The Hartree–Fock weight in ScF, from energy moments

ScF has a bond of 1.79 Å, with z pointing from Sc to F. Ĥ is the Coulomb Hamiltonian of 8 electrons (22 more are frozen) in 9 orbitals: 8σ² 3π⁴ 9σ² of Hartree–Fock (RHF) in def2-TZVP, and the 5 virtual combinations closest to the MINAO space. Its rounded integrals define a finite-basis problem, not the continuum one. Energies are in mEh, with totals counted from E(RHF) = −859.279 Eh. The Fock levels are 8σ −640 (92% on F), 3π −621 (95% on F), 9σ −241 (99% on Sc), 1δ 80 (100% on Sc), 4π 121 (95% on Sc) and 10σ 179 (89% on Sc). Percentages are uncertified weights of orbitals on atoms and, below, of vectors in excitations i → a of the RHF determinant (only the largest are listed).

ψ is the lowest of 1380 ¹A₁ states (in C₂v), with energy E₀. Bound w = |⟨Φ|ψ⟩|², for the RHF determinant Φ, from its Lanczos coefficients a_k (diagonal) and b_k, which encode its energy moments, and a sharp floor under the second level. Bounds are rounded outwards. Widths are taken from the printed bounds; other table entries, intermediate steps and diagnostics use unrounded values.

As exceptions, (V/D)², the share of the variance and the share of the slack come from the printed numbers.

The second ¹A₁ level (95% 9σ → 1δ), rounded down, is β = 17. A verified Cholesky factorization of Ĥ − β plus a rank-one term proves that only ψ lies below it (this step needs the whole matrix, and is not timed below). So w is Φ's whole weight below 17. These are the heaviest excitations in ψ, each with the norm V and mean energy D of its part of ĤΦ, and the first-order weight (V/D)² (all uncertified):
excitation | coupling V | energy D | (V/D)² | weight in ψ
9σ² → 1δ² | 25 | 208 | 0.014 | 0.011
8σ 3π → 4π 10σ | 96 | 1629 | 0.0035 | 0.0052
3π² → 4π² | 80 | 1661 | 0.0023 | 0.0037
3π → 4π | 0 | – | 0 | 0.0027
9σ² → 10σ² | 24 | 434 | 0.0031 | 0.0020

Their V² make up 82% of the variance, b₁² = 143.28². With a₁ = 0, Cantelli's inequality gives w ≥ 17²/(17² + 143.28²) ≈ 0.013. Next, a₂ = 1660.04, so the Ritz values are 830.02 ∓ √(830.02² + 143.28²) = −12.28 and 1672.32. As E₀ is below the first, averaging (Ĥ − 1672.32)² in Φ gives w ≤ (143.28² + 1672.32²)/1684.60² ≈ 0.993 (Gauss). For the other side, the pivots of the Lanczos matrix minus β start from d₁ = −17, with d₂ = 1660.04 − 17 + 143.28²/17 = 2850.6. Closing the chain with a* = β + b₂²/d₂ = 17 + 1054.11²/2850.6 = 406.8 makes β an eigenvalue, with the levels −216.7, 17 and 2266.6 (Gauss–Radau) and the lowest eigenvector (1, −1.5126, 2.5572). No spectrum with these moments has less weight below β (Chebyshev–Markov–Stieltjes), so w ≥ 1/(1 + 1.5126² + 2.5572²) ≈ 0.101.

Repeating this for 10 steps (10 ms to find a_k and b_k), the lowest levels also enclose E₀ (Lehmann, Ritz). The last column uses the uncertified w = 0.97016:
k | a_k | b_k | d_k | a* | E₀ ≥ | E₀ ≤ | w ≥ | w ≤ | width/(1 − w)
1 | 0 | 143 | −17 | −1191 | −1207.7 | 0 | 0.013 | 1 | 33
2 | 1660 | 1054 | 2851 | 407 | −216.8 | −12.2 | 0.101 | 0.993 | 30
3 | 3385 | 2046 | 2978 | 1422 | −95.1 | −15.2 | 0.244 | 0.988 | 25
4 | 4833 | 2874 | 3412 | 2437 | −59.8 | −16.5 | 0.382 | 0.985 | 20
5 | 6180 | 3398 | 3743 | 3102 | −44.9 | −17.4 | 0.493 | 0.981 | 16
6 | 7040 | 3373 | 3938 | 2906 | −36.3 | −18.1 | 0.590 | 0.978 | 13
7 | 7255 | 1296 | 4349 | 403 | −22.5 | −18.6 | 0.857 | 0.975 | 4.0
8 | 2337 | 2665 | 1934 | 3689 | −21.4 | −18.7 | 0.888 | 0.974 | 2.9
9 | 7695 | 3806 | 4006 | 3633 | −20.7 | −18.7 | 0.908 | 0.973 | 2.2
10 | 7621 | 3650 | 3988 | 3358 | −20.3 | −18.8 | 0.922 | 0.973 | 1.7

At k = 3, 98% of the slack is in the lower bound, whose spectrum puts 0.75 at 17. The true second level has no weight, and the heaviest excited levels have 0.0062 at 184 (77% 9σ² → 1δ²), 0.0029 at 443 (88% 9σ² → 10σ²) and 0.0070 at 511 (55% 8σ → 10σ), uncertified. Lowering β to −1 or −12 would leave w ≥ 0.049 or 0. Knowing E₀ = −18.98 would give Eckart's w ≥ 17/35.98 ≈ 0.472, and Gordon's w ≤ 1/(1 + (18.98/143.28)²) ≈ 0.983, and then [0.801, 0.978] at k = 2, [0.877, 0.975] at k = 3 and [0.911, 0.973] at k = 4.

Varying Sc–F, with new orbitals each time:
Sc–F | b₁ | a₂ | b₂ | β | w ≥ (Cantelli) | w at k = 2 | w later | heaviest excitation
1.60 Å | 183 | 1870 | 1122 | 28 | 0.022 | [0.159, 0.991] | [0.9673, 0.9722] at k = 13 | 0.73% 9σ² → 1δ²
1.79 Å | 143 | 1660 | 1054 | 17 | 0.013 | [0.101, 0.993] | [0.9626, 0.9705] at k = 14 | 1.1% 9σ² → 1δ²
2.00 Å | 114 | 1439 | 971 | 7 | 0.003 | [0.042, 0.994] | [0.9611, 0.9649] at k = 20 | 1.7% 9σ² → 1δ²
2.10 Å | 104 | 1335 | 933 | 3 | 0.0008 | [0.021, 0.995] | [0.9521, 0.9605] at k = 20 | 2.0% 9σ² → 1δ²